Two-dimensional He⁺ in a cavity of radius 0.3 and in an electric field of 100: bounding the mean radius from both sides by a moment bootstrap

An electron moves in the xz plane at distance r from a nucleus of charge 2 fixed at the origin. An electric field of 100 is parallel to z. A hard wall confines it to r ≤ 0.3. E is the ground-state energy. In atomic units
  H = −∇²/2 + V, with V = 100z − 2/r.
Take it as known from a trial state that E ≤ 4.8071. The trial state's other means are not bounds, however. The task is to bound the mean radius in the exact state, without a basis set.

The configurations are |z| ≤ r with r ≤ 0.3. The lowest state is unique and has no nodes, so it is a function of r and z. With Δ = ∇²,
  |∇r|² = 1, |∇z|² = 1, ∇r·∇z = z/r, Δr = 1/r, Δz = 0.
The quantity to bound is the mean of O = r. In the trial state, which comes from a large variational calculation, this mean is about 0.115 (computed).

Let ψ be the lowest state, ⟨X⟩ the mean of X with weight |ψ|², and g = ∇ ln ψ. For any function f, ⟨f(H − E)⟩ = 0, which after integrating by parts reads
  ⟨f|g|²/2 + f(V − E) − Δf/4⟩ = 0.
For any vector field Y, integrating by parts gives
  ⟨Y·g + div Y/2⟩ = 0,
where div(h∇v) = ∇h·∇v + hΔv. Here Y and ∇f must stay bounded near the charges, have no jumps, and grow at most like a power, so that no boundary term is left. The bootstrap keeps a few of these identities, forgets that they come from a wave function, and allows any probability distribution of the configuration and of g that satisfies them. The bound is the most extreme mean of any allowed distribution. An identity that this distribution already satisfies can't improve it alone. One that it violates may not either, if other distributions tie with it. To prove a bound, add the identities with multipliers, so that f and Y become sums. Completing the square in g gives
  ⟨f(V − E) − Δf/4 + div Y/2 − |Y|²/(2f)⟩ ≤ 0, provided that f ≥ 0.
As f ≥ 0, this stays true with E raised to 4.8071. Call the function in these brackets U. Then if O + U ≥ C everywhere, ⟨O⟩ ≥ C, and if O − U ≤ C everywhere, ⟨O⟩ ≤ C. “Proved” means that this was verified rigorously for all configurations by Bernstein subdivision. Proved bounds are rounded outwards. Limits are for ε → 0⁺, and a vanishing probability can still add to a mean that is large there. The distributions are rounded, so they meet even the kept identities only to within about 3% of their terms.

Each round scans a list of 26 simple identities for single additions, taking each f with its matching Y. It also looks for groups, by adding all the identities up to some degree and, if they gain, dropping the least useful in turn. It sets aside additions that gain too little, are numerically doubtful, or would bring more than 6 new identities or 14 in all. Of the rest it keeps the one with the largest estimate of ln(old gap/new gap)/(n + 1), even if another has a better bound. Here n is the number of identities added, and the gap is to the trial state's mean of O. Any other additions shown are picked afterwards, and only if their bounds are worse and don't nearly tie. The tests on the distributions also come afterwards, and play no part in the choice.

First the lower bound. Start with (1) and (2):
  (1) f = 1: ⟨|g|²⟩/2 + 100⟨z⟩ − 2⟨1/r⟩ − E = 0.
  (2) Y = ∇r: ⟨∇r·g⟩ + ⟨1/r⟩/2 = 0.
With f = 0.0008 and Y = 0.008∇r, ⟨O⟩ ≥ 0.05 is proved.
The allowed distribution with the smallest ⟨O⟩ is about this one (computed), which no wave function has:
  probability 1 at r = 0.05, z = −0.05 (along −z), with g = −10∇r

Round 1. Some of the candidate identities, tested on this distribution with E = 4.8071:
  (3) Y = ∇z: ⟨∇z·g⟩ = 0.
    Here the left side is 10.0.
  (4) Y = r∇r: ⟨r∇r·g⟩ + 1 = 0.
    Here the left side is −0.50 + 1.00 ≈ 0.50.
Adding identities to those kept so far would give (computed):
  (3): ⟨O⟩ ≥ 0.055
  (4): ⟨O⟩ ≥ 0.077
Keep (4). With f = 0.0013 and Y = (0.007 + 0.06r)∇r, ⟨O⟩ ≥ 0.076 is proved.

Round 2. Some of the candidate identities:
  (5) f = r²: ⟨r²|g|²⟩/2 − 1 − 2⟨r⟩ + 100⟨r²z⟩ − E⟨r²⟩ = 0.
  (6) Y = r²∇r: ⟨r²∇r·g⟩ + 3⟨r⟩/2 = 0.
  (7) f = r: ⟨r|g|²⟩/2 − ⟨1/r⟩/4 − 2 + 100⟨rz⟩ − E⟨r⟩ = 0.
Adding identities to those kept so far would give (computed):
  (5) and (6): ⟨O⟩ ≥ 0.091
  (7): no gain (meaning under about 1% of what is left to gain)
  (3): ⟨O⟩ ≥ 0.085
Keep (5) and (6). Leaving one of them out would give, for example (computed):
  (5) alone: ⟨O⟩ ≥ 0.079
  (6) alone: ⟨O⟩ ≥ 0.085
With f = 0.00149 − 0.012r² and Y = (0.006 + 0.095r − 0.25r²)∇r, ⟨O⟩ ≥ 0.09 is proved.

Round 3. Some of the candidate identities:
  (8) Y = r∇z: ⟨r∇z·g⟩ + ⟨z/r⟩/2 = 0.
  (9) Y = z∇r: ⟨z∇r·g⟩ + ⟨z/r⟩ = 0.
  (10) Y = z∇z: ⟨z∇z·g⟩ + 1/2 = 0.
  (11) f = z: ⟨z|g|²⟩/2 + 100⟨z²⟩ − 2⟨z/r⟩ − E⟨z⟩ = 0.
Adding identities to those kept so far would give (computed):
  (7): ⟨O⟩ ≥ 0.0974
  (8): ⟨O⟩ ≥ 0.0925
  (9): no gain
  (10): ⟨O⟩ ≥ 0.0933
  (3), (7) and (11): ⟨O⟩ ≥ 0.1090
Keep (3), (7) and (11). Leaving one of them out would give, for example (computed):
  (3) and (11) alone: ⟨O⟩ ≥ 0.1034
  (3) and (7) alone: ⟨O⟩ ≥ 0.1064
With f = 0.00342 − 0.012r + 0.0006z + 0.0054r² and Y = (0.0081 + 0.108r − 0.35r²)∇r + 0.003∇z, ⟨O⟩ ≥ 0.1087 is proved.

Round 4. Some of the candidate identities:
  (12) Y = z²∇z: ⟨z²∇z·g⟩ + ⟨z⟩ = 0.
  (13) Y = rz∇r: ⟨rz∇r·g⟩ + 3⟨z⟩/2 = 0.
Adding identities to those kept so far would give (computed):
  (8): ⟨O⟩ ≥ 0.1093
  (9): ⟨O⟩ ≥ 0.1091
  (12): no gain
  (13): ⟨O⟩ ≥ 0.1103
  (10): no gain
Keep (13). With f = 0.003593 − 0.015r − 0.0005z + 0.0122r² and Y = (0.0071 + 0.109r − 0.38r² − 0.08rz)∇r + 0.0023∇z, ⟨O⟩ ≥ 0.1102 is proved.

Now the upper bound. Start with (1) and (2).
These alone give nothing beyond the range of O itself (computed).

Round 1. Adding identities to those kept so far would give (computed):
  (3): no gain
  (10): no gain
  (8): no gain
  (9): no gain
  (4), (5), (6) and (7): ⟨O⟩ ≤ 0.216
Keep (4), (5), (6) and (7). Leaving one of them out would give, for example (computed):
  (4), (5) and (7) alone: ⟨O⟩ ≤ 0.253
  (4), (6) and (7) alone: ⟨O⟩ ≤ 0.242
With f = 0.0003 + 0.024r − 0.08r² and Y = (0.017 − 0.22r + 0.6r²)∇r, ⟨O⟩ ≤ 0.217 is proved.

Round 2. Some of the candidate identities:
  (14) f = r³: ⟨r³|g|²⟩/2 − 9⟨r⟩/4 − 2⟨r²⟩ + 100⟨r³z⟩ − E⟨r³⟩ = 0.
  (15) Y = r³∇r: ⟨r³∇r·g⟩ + 2⟨r²⟩ = 0.
Adding identities to those kept so far would give (computed):
  (13): no gain
  (10): no gain
  (14) and (15): ⟨O⟩ ≤ 0.168
Keep (14) and (15). Leaving one of them out would give, for example (computed):
  (14) alone: ⟨O⟩ ≤ 0.173
  (15) alone: ⟨O⟩ ≤ 0.215
With f = 0.0007 − 0.028r + 0.36r² − 0.9r³ and Y = (−0.001 − 0.03r + 0.8r² − 2r³)∇r, ⟨O⟩ ≤ 0.171 is proved.

Round 3. Some of the candidate identities:
  (16) Y = r²∇z: ⟨r²∇z·g⟩ + ⟨z⟩ = 0.
  (17) Y = r³∇z: ⟨r³∇z·g⟩ + 3⟨rz⟩/2 = 0.
Adding identities to those kept so far would give (computed):
  (13), (16) and (17): ⟨O⟩ ≤ 0.154
  (16): no gain
  (10): ⟨O⟩ ≤ 0.167
  (3): ⟨O⟩ ≤ 0.166
Keep (13), (16) and (17). Leaving one of them out would give, for example (computed):
  (13) and (17) alone: ⟨O⟩ ≤ 0.167
  (13) and (16) alone: ⟨O⟩ ≤ 0.165
With f = 0.00044 − 0.0193r + 0.37r² − r³ and Y = (−0.005 + 0.113r + 0.4r² − 0.16rz − 2r³)∇r + (0.5r² − 1.4r³)∇z, ⟨O⟩ ≤ 0.156 is proved.
One more round was tried, but did not end in a better proved bound.

Together, 0.1102 ≤ ⟨O⟩ ≤ 0.156.